Where are the electrons of Hg³¹⁺?

Hg³¹⁺ (indium-like mercury) has 49 electrons and a fixed nucleus, with H = Σᵢ(−½∇ᵢ² − 80/rᵢ) + W (continuum, nonrelativistic, atomic units), where W sums 1/rᵢⱼ over 1176 pairs. Let n count the electrons within R of the nucleus. Bound ⟨n⟩ in an exact ground state, of energy E, for R = 0.025, 0.087, 0.25 and 0.66 bohr.

Bounds are rounded outwards (lower ones down, upper ones up). The gap and percentages come from the printed numbers.

The Hartree–Fock determinant [Kr] 4d¹⁰ 4f³ ⁴I° gives E ≤ −17925. So for any number t, a lower bound L on H + tn gives, in the ground state, t⟨n⟩ ≥ L − E ≥ L + 17925. Smearing the 49 electrons to Gaussians of width s lowers their repulsion, and their difference from a screening charge (charges q shaped like exp(−r²/a²)) has a positive Coulomb energy. Dropping that square gives Onsager's inequality W ≥ Σᵢu(rᵢ) − D, with u(r) = maxₛ[Σq erf(r/√(a² + s²))/r − 1/(√(2π)s)] and D = ΣΣqq′/√(π(a² + a′²)). That leaves independent electrons, whose lowest levels we add up. At t = 0, (q, a) = (1.6, 0.018), (5.8, 0.051), (15.8, 0.13), (25.6, 0.34) gives D ≤ 4883.31 (the unrounded sum of self-energies near 56.7, 263, 766, 769 and cross terms near 194, 217, 136, 740, 487, 1254). At a few radii, with one term for each Gaussian and the smeared electron's self-energy last, adding the terms as rounded:

r | best s | u(r) | screened charge 80 − ru
0.01 | 0.013 | 76 + 123 + 136 + 85 − 31 = 389 | 76.1
0.02 | 0.015 | 62 + 118 + 135 + 85 − 27 = 373 | 72.5
0.05 | 0.024 | 31.4 + 91.7 + 128.7 + 84.1 − 16.6 = 319.3 | 64.0
0.1 | 0.038 | 16.0 + 56.5 + 111.2 + 82.1 − 10.5 = 255.3 | 54.5
0.2 | 0.066 | 8.0 + 29.0 + 74.9 + 75.0 − 6.0 = 180.9 | 43.8
0.5 | 0.16 | 3.20 + 11.60 + 31.58 + 48.13 − 2.49 = 92.02 | 34.0
1 | 0.40 | 1.60 + 5.80 + 15.79 + 25.42 − 1.00 = 47.61 | 32.4

Lower bounds on the filled levels of −½∇² − 80/r + u are 1s² −2826.19, 2s² −513.84, 2p⁶ −497.53, 3s² −155.09, 3p⁶ −147.19, 3d¹⁰ −132.11, 4s² −63.19, 4p⁶ −59.63, 4d¹⁰ −53.01, 4f³ −44.36, so E ≥ −13327.00 − 4883.31 ≥ −18211. That gap, 286 or 1.6% of the upper bound's size, gets divided by t, so t can't be small, while a large t distorts the atom.

The term tn is a barrier of radius R for t > 0, which bounds the count from below, and a well for t < 0, which bounds it from above. The screening is refitted each time. The table has the best t tried from a round series, and, if that gives information, a smaller and a larger one.

R | t | L | count
0.025 | 700 | −16891 | ≥ 1.4
0.025 | 1500 | −15563 | ≥ 1.5
0.025 | 3000 | −13719 | ≥ 1.4
0.025 | −500 | −19247 | ≤ 2.7
0.025 | −1000 | −20372 | ≤ 2.5
0.025 | −2000 | −22969 | ≤ 2.6
0.087 | 150 | −16782 | ≥ 7.6
0.087 | 300 | −15521 | ≥ 8.0
0.087 | 700 | −13273 | ≥ 6.6
0.087 | −100 | −19260 | ≤ 13.4
0.087 | −200 | −20400 | ≤ 12.4
0.087 | −500 | −24475 | ≤ 13.1
0.25 | 50 | −16848 | ≥ 21.5
0.25 | 100 | −15604 | ≥ 23.2
0.25 | 200 | −13936 | ≥ 19.9
0.25 | −30 | −19078 | ≤ 38.5
0.25 | −70 | −20346 | ≤ 34.6
0.25 | −150 | −23401 | ≤ 36.6
0.66 | 20 | −17264 | ≥ 33.0
0.66 | 50 | −16066 | ≥ 37.1
0.66 | 100 | −14591 | ≥ 33.3
0.66 | −700 | −52465 | ≤ 49.4 (no information)

For the barrier of height 1500 and radius 0.025, (q, a) = (1.4, 0.02), (5.8, 0.057), (15.9, 0.13), (26, 0.35) gives D ≤ 4743.01 and, per electron, the lower bounds 1s² −1827.61, 2p⁶ −457.40, 2s² −429.82, 3p⁶ −137.53, 3s² −137.30, 3d¹⁰ −133.84, 4s² −57.81, 4p⁶ −56.57, 4d¹⁰ −53.29, 4f³ −44.65, so H + tn ≥ −10819.33 − 4743.01 ≥ −15563. Hence ⟨n⟩ ≥ (−15563 + 17925)/1500 ≥ 1.5.

For the well of depth 1000 and radius 0.025, (q, a) = (1.8, 0.017), (5.8, 0.046), (16.3, 0.13), (25, 0.34) gives D ≤ 5072.04 and, per electron, the lower bounds 1s² −3595.64, 2s² −548.40, 2p⁶ −547.70, 3s² −161.52, 3p⁶ −158.06, 3d¹⁰ −129.55, 4s² −64.90, 4p⁶ −62.62, 4d¹⁰ −52.22, 4f³ −43.63, so H + tn ≥ −15299.79 − 5072.04 ≥ −20372. Hence ⟨n⟩ ≤ (−20372 + 17925)/(−1000) ≤ 2.5.

Taking the best rows, and that the count lies between 0 and 49:

R | subshells with ⟨r⟩ < R | determinant's count | certified count | enclosed charge 80 − ⟨n⟩
0.025 | 1s | 2.0 | 1.5 to 2.5 | 77.5 to 78.5
0.087 | 1s 2s 2p | 10.0 | 8.0 to 12.4 | 67.6 to 72.0
0.25 | 1s 2s 2p 3s 3p 3d | 27.9 | 23.2 to 34.6 | 45.4 to 56.8
0.66 | 1s 2s 2p 3s 3p 3d 4s 4p 4d 4f | 48.0 | 37.1 to 49.0 | 31.0 to 42.9

The intervals span 50%, 44%, 41% and 25% of the determinant's counts. On average at most 11.9 electrons lie beyond 0.66 bohr.